The saturation field of a spin-½ Heisenberg strip with one site, two triangles and one square per cell

Each site n ∈ ℤ has a spin Sₙ of length ½ (ħ = 1), and

H = H₀ − h Sᶻ_total, with H₀ = Σₙ [Sₙ·Sₙ₊₁ + 0.25 (Sₙ·Sₙ₊₃ + Sₙ·Sₙ₊₄)].

Bracket h_sat, the least h at which the polarized state is a ground state.

Upper bounds are rounded up.

The polarized state has ⟨H₀⟩ = 1/4 + 2 × 0.25 × 1/4 = 0.375 per site. A magnon (one spin lowered by a step) of momentum k costs h + T(k), with T(k) = −1.5 + cos k + 0.25 cos 3k + 0.25 cos 4k.

With u = cos k, h + T = h + 2u⁴ + u³ − 2u² + 0.25u − 1.25. This is h at k = 0 and h − 2.5 at k = π. Over all k, the largest root in h occurs at k ≈ 0.890π. Below it a magnon lowers the energy, so h_sat ≥ h₁ ≈ 2.521297.

For each spin let ν = ½ − Sᶻ and β = S⁺. Then, summing the quadratic form over sites, H = const + β†(h + T)β + V, with

V = Σₙ [νₙνₙ₊₁ + 0.25 (νₙνₙ₊₃ + νₙνₙ₊₄)].

Every part is nonnegative at h₁, so h_sat = h₁ exactly.

For comparison, H is the sum of the translates of

K = (1/4) (S₁·S₂ + S₂·S₃ + S₃·S₄ + S₄·S₅ + S₁·S₅) + (1/8) (S₁·S₄ + S₂·S₅) − h[(1/5) (Sᶻ₁ + Sᶻ₂ + Sᶻ₃ + Sᶻ₄ + Sᶻ₅)],

whose polarized state lies below all its states with 1, 2, 3 and 4 magnons beyond h ≈ 2.6405, 2.150, 1.433 and 0.660 respectively (no larger number needs more than the highest of these), so h_sat ≤ 2.641. Adding to K the best terms that cancel between translates gives 2.52130.

With coupling g on Sₙ·Sₙ₊₃ + Sₙ·Sₙ₊₄:

g | h₁ | reached at | best upper bound on S₁…S₇
−0.25 | 1.5 | k = π | 1.5363
0.125 | 2.25 | k = π | 2.2501
0.375 | 2.8187 | k ≈ 0.865π | 2.8187
0.5 | 3.1239 | k ≈ 0.853π | 3.1239
0.75 | 3.7427 | k ≈ 0.841π | 3.7428
1 | 4.3661 | k ≈ 0.835π | 4.3661